An electron in a layer with image forces and an electric field: hypervirial bounds

In effective atomic units, H = −½ d²/dz² − 0.25/z + z acts in the 1D continuum region 0 < z < 2, with ψ = 0 on both walls. The 1/z term is the attraction to an image charge. The electric force is 1, towards the left wall. Use moments of the density to locate E, the lowest level, and its force on the wall at z = R = 2, meaning −∂E/∂R at fixed potential.

Bounds, including intermediate ones, are rounded outwards (lower ones down, upper ones up), and the e at which the search starts is rounded down. Gaps come from the printed numbers.

With z = 2x and e = 8E, u = ψ obeys −u″ + Qu = eu, where Q = −1/x + 16x. Let ∫u² dx = 1 and w = u′(1)². For g(0) = 0, the commutator with g∂ + ∂g gives ⟨Dg⟩ = g(1)w, where Dg = ½g‴ + 2(e − Q)g′ − Q′g. So
  g = x: w = 2e + ⟨1/x⟩ − 48⟨x⟩
  g = x²: w = 4e⟨x⟩ + 3 − 80⟨x²⟩
  g = x³: w = 6e⟨x²⟩ + 3 + 5⟨x⟩ − 112⟨x³⟩
  g = x⁴: w = 8e⟨x³⟩ + 12⟨x⟩ + 7⟨x²⟩ − 144⟨x⁴⟩
  g = x⁵: w = 10e⟨x⁴⟩ + 30⟨x²⟩ + 9⟨x³⟩ − 176⟨x⁵⟩
  g = x⁶: w = 12e⟨x⁵⟩ + 60⟨x³⟩ + 11⟨x⁴⟩ − 208⟨x⁶⟩
If Dg > 0 inside and g(1) ≤ 0, the two sides have opposite signs, so no level has that e. Dg is linear in e, so checking two energies excludes all between. The windows below are placed knowing the levels, from local-energy bounds.

The term z is at least 0. Removing the wall at z = 2 lowers every level, to the Coulomb level n = 1, so E ≥ −0.25²/(2·1²) = −0.03125. The search therefore starts at e = −1.

g = 3x − 10x² + 6x³ has g(1) = −1 and
  x·Dg = e(6x − 40x² + 36x³) + 3 − 12x − 114x² + 800x³ − 672x⁴.
At e = −1 that is 3 − 18x − 74x² + 764x³ − 672x⁴, which stays above 0.86 on 0 < x < 1, coming closest near x = 0.14.
At e = 6 that is 3 + 24x − 354x² + 1016x³ − 672x⁴, which stays above 0.093 on 0 < x < 1, coming closest near x = 0.26.
This excludes −1 ≤ e ≤ 6.

g = 2x − 10x² + 12x³ − 5x⁴ has g(1) = −1 and
  x·Dg = e(4x − 40x² + 72x³ − 40x⁴) + 2 + 6x − 96x² + 765x³ − 1344x⁴ + 720x⁵.
At e = 6 that is 2 + 30x − 336x² + 1197x³ − 1584x⁴ + 720x⁵, which stays above 1.7 on 0 < x < 1, coming closest near x = 0.24.
At e = 8 that is 2 + 38x − 416x² + 1341x³ − 1664x⁴ + 720x⁵, which stays above 0.43 on 0 < x < 1, coming closest near x = 0.30.
This excludes 6 ≤ e ≤ 8.

g = x − x² − 11x³ + 28x⁴ − 25x⁵ + 8x⁶ has g(1) = 0 and
  x·Dg = e(2x − 4x² − 66x³ + 224x⁴ − 250x⁵ + 96x⁶) + 1 − 36x + 233x² − 474x³ + 1487x⁴ − 3944x⁵ + 4400x⁶ − 1664x⁷.
At e = 8 that is 1 − 20x + 201x² − 1002x³ + 3279x⁴ − 5944x⁵ + 5168x⁶ − 1664x⁷, which stays above 0.27 on 0 < x < 1, coming closest near x = 0.09.
At e = 13 that is 1 − 10x + 181x² − 1332x³ + 4399x⁴ − 7194x⁵ + 5648x⁶ − 1664x⁷, which stays above 0.067 on 0 < x < 1, coming closest near x = 0.40.
This excludes 8 ≤ e ≤ 13.

g = x − 34x² + 164x³ − 291x⁴ + 220x⁵ − 60x⁶ has g(1) = 0 and
  x·Dg = e(2x − 136x² + 984x³ − 2328x⁴ + 2200x⁵ − 720x⁶) + 1 + 390x − 2720x² + 7283x³ − 19988x⁴ + 41244x⁵ − 38720x⁶ + 12480x⁷.
At e = 24 that is 1 + 438x − 5984x² + 30899x³ − 75860x⁴ + 94044x⁵ − 56000x⁶ + 12480x⁷, which stays above 0.9 on 0 < x < 1, coming closest near x = 0.
At e = 26 that is 1 + 442x − 6256x² + 32867x³ − 80516x⁴ + 98444x⁵ − 57440x⁶ + 12480x⁷, which stays above 0.66 on 0 < x < 1, coming closest near x = 0.66.
This excludes 24 ≤ e ≤ 26.

Local-energy bounds show that the lowest level is the only one between e = 13 and 24, with the next Δ ≈ 29.6 higher. For each degree of g, linear programs extend chains of excluded windows inwards from those two values until the steps become small, each aimed part of the way to the known level and checked exactly. On what is left, any g with g(1) = 1 puts w between the extremes of Dg.
degree | new windows | e ≥ | e ≤ | gap/Δ | w ≥ | w ≤ | seconds
4 | 0 | 13 | 24 | 0.37 | 5 | 30 | 0.06
6 | 8 | 14.0 | 17.7 | 0.13 | 9.8 | 15.6 | 0.2
8 | 7 | 14.4 | 16.4 | 0.068 | 10.4 | 13.6 | 0.2
10 | 17 | 14.78 | 15.40 | 0.021 | 10.85 | 11.85 | 0.4
12 | 15 | 14.82 | 15.22 | 0.014 | 10.90 | 11.56 | 0.5
14 | 9 | 14.82 | 15.10 | 0.0095 | 10.91 | 11.36 | 0.4
16 | 4 | 14.83 | 15.09 | 0.0088 | 10.92 | 11.34 | 0.4
The best of these give 1.853 ≤ E ≤ 1.887, and the force w/(2R³) = w/16 lies between 0.682 and 0.709.

The eigenfunction has e ≈ 14.84, ⟨1/x⟩ ≈ 2.819, ⟨x⟩ ≈ 0.4492 and ⟨x²⟩ ≈ 0.2341 (uncertified), so the first relation reads w ≈ 29.68 + 2.82 − 21.56 ≈ 10.9.